The best order of 7 unequal ions in a linear harmonic trap

7 classical particles move on the x axis: 3 of kind A (charge q = 1, trap energy x²), 3 of kind B (charge q = 4, trap energy 0.5x²) and 1 of kind C (charge q = 4, trap energy 2x²). A pair at distance r adds qq′/r. Find the order in the ground state, and enclose its energy E₀.

Bounds, including the cost of other orders, are rounded outwards (lower ones down, upper ones up), and the closest rival's energy down and its slack up. Percentages come from the printed bounds.

Clusters first. Write each trap energy as kx²/2. The k total 13, so Lagrange's identity bounds the trap energy below by Σ_pairs kk′r²/26, and each pair can be minimized alone.
pair | number | energy | best r | minimum
AA | 3 | (2/13)r² + 1/r | 1.481 | 1.0127
AB | 9 | (1/13)r² + 4/r | 2.962 | 2.0253
AC | 3 | (4/13)r² + 4/r | 1.866 | 3.2150
BB | 3 | (1/26)r² + 16/r | 5.925 | 4.0506
BC | 3 | (2/13)r² + 16/r | 3.733 | 6.4300
So E₀ ≥ 62.35. The sum of a triple's three such pair energies has the minimum (certified as below) AAA 3.390 (×1), AAB 5.269 (×9), AAC 8.030 (×3), BAB 8.101 (×9), BAC 11.840 (×9), BBB 13.558 (×1), BCB 17.082 (×3). Each pair lies in 5 triples, and dividing the total by 5 gives E₀ ≥ 63.83. The 35 clusters of 4, divided by 10, give 66.31. The 21 clusters of 5, divided by 10, give 69.13.

In a fixed order each pair energy is convex in x′ − x, so it lies above its tangent at trial positions, a constant force qq′/r². The particles then decouple. With G the net force on one from the others, minimizing kx²/2 − Gx gives E ≥ E_trial − Σ (kx − G)²/(2k) for that whole order. Take BBAAACB at −4.56, −2.31, −0.95, −0.34, 0.24, 1.29, 3.83. For each later particle, a row gives the distance, the pair energy and the force on that particle.
B₁ | 2.25, 7.111111, 3.1605 | 3.61, 1.108033, 0.3069 | 4.22, 0.947867, 0.2246 | 4.8, 0.833333, 0.1736 | 5.85, 2.735043, 0.4675 | 8.39, 1.907032, 0.2273
B₂ | 1.36, 2.941176, 2.1626 | 1.97, 2.030457, 1.0307 | 2.55, 1.568627, 0.6151 | 3.6, 4.444444, 1.2346 | 6.14, 2.605863, 0.4244
A₃ | 0.61, 1.639344, 2.6874 | 1.19, 0.840336, 0.7062 | 2.24, 1.785714, 0.7972 | 4.78, 0.83682, 0.1751
A₄ | 0.58, 1.724138, 2.9727 | 1.63, 2.453988, 1.5055 | 4.17, 0.959233, 0.23
A₅ | 1.05, 3.809524, 3.6281 | 3.59, 1.114206, 0.3104
C₆ | 2.54, 6.299213, 2.48
particle | G | kx | slack
B₁ | −4.5604 | −4.56 | 8.0×10⁻⁸
B₂ | −2.3069 | −2.31 | 4.8×10⁻⁶
A₃ | −1.8964 | −1.9 | 3.2×10⁻⁶
A₄ | −0.7655 | −0.68 | 0.0018
A₅ | 0.5291 | 0.48 | 0.00060
C₆ | 5.1529 | 5.16 | 6.3×10⁻⁶
B₇ | 3.8472 | 3.83 | 0.00015
The rows' pair energies sum to 14.642419 + 13.590567 + 5.102214 + 5.137359 + 4.92373 + 6.299213, and the trap adds 24.803200. The minimum for BBAAACB is therefore in [74.4961, 74.4988].

trial for BBAAACB | lower | upper | gap/E₀
equal spacing 1.4 from −4.6, matched to the equilibrium | −5 | 90 | 128%
equilibrium rounded to 0.1 | 72.7 | 74.7 | 2.7%
equilibrium rounded to 0.01 | 74.4961 | 74.4988 | 0.0036%
equilibrium rounded to 0.001 | 74.498441 | 74.498478 | 5.0×10⁻⁵%
Measured from the final upper bound, the cluster bounds leave 16%, 14%, 11% and 7.2%.

The closest rival, BACAABB, taken at −3.7, −1.7, −0.6, 0.4, 1, 2.4, 4.6, has the unbalanced forces −0.046, 0.392, −0.561, −0.34, 0.309, −0.219, 0.166, so it can't go below its energy less its slack, 75.477 − 0.170 = 75.307. Certifying all 70 orders (up to reflection) at their equilibria, in interval arithmetic, took 0.1 s. The table has the lowest 14 and the highest two.
rank | order | spacings | E, at least
1 | BBAAACB | 2.25, 1.36, 0.61, 0.58, 1.05, 2.55 | 74.498474
2 | BACAABB | 2.04, 1.05, 1.00, 0.63, 1.38, 2.25 | 75.454
3 | BAACABB | 1.99, 0.65, 0.97, 1.04, 1.42, 2.24 | 75.90
4 | BAAACBB | 1.97, 0.64, 0.58, 0.98, 1.93, 2.23 | 75.91
5 | BABAACB | 1.96, 0.93, 1.05, 0.59, 1.05, 2.54 | 79.18
6 | BABACAB | 1.96, 0.92, 1.09, 1.02, 1.03, 2.04 | 80.35
7 | BAACBAB | 2.00, 0.64, 0.95, 1.57, 0.92, 1.96 | 81.13
8 | BAABACB | 1.96, 0.61, 0.88, 0.98, 1.06, 2.53 | 81.44
9 | BAAABCB | 1.96, 0.61, 0.56, 0.91, 1.47, 2.51 | 82.06
10 | BAABCAB | 1.97, 0.61, 0.88, 1.47, 1.01, 2.04 | 82.90
11 | ABAACBB | 0.89, 1.20, 0.60, 0.99, 1.94, 2.22 | 84.33
12 | ABCAABB | 0.87, 1.71, 0.98, 0.62, 1.39, 2.23 | 84.47
13 | ABACABB | 0.88, 1.23, 1.00, 1.02, 1.43, 2.23 | 84.55
14 | BBBAAAC | 2.13, 1.80, 1.07, 0.57, 0.57, 1.10 | 84.95
69 | AAABBBC | 0.58, 0.50, 0.76, 1.36, 1.42, 1.33 | 113.44
70 | AABBBCA | 0.55, 0.74, 1.37, 1.40, 1.31, 0.93 | 115.19
The first equilibrium's energy is at most 74.498475. So 74.498474 ≤ E₀ ≤ 74.498475, and the ground state is BBAAACB. Any inequivalent order costs at least 0.95 more, about 1.3% of E₀.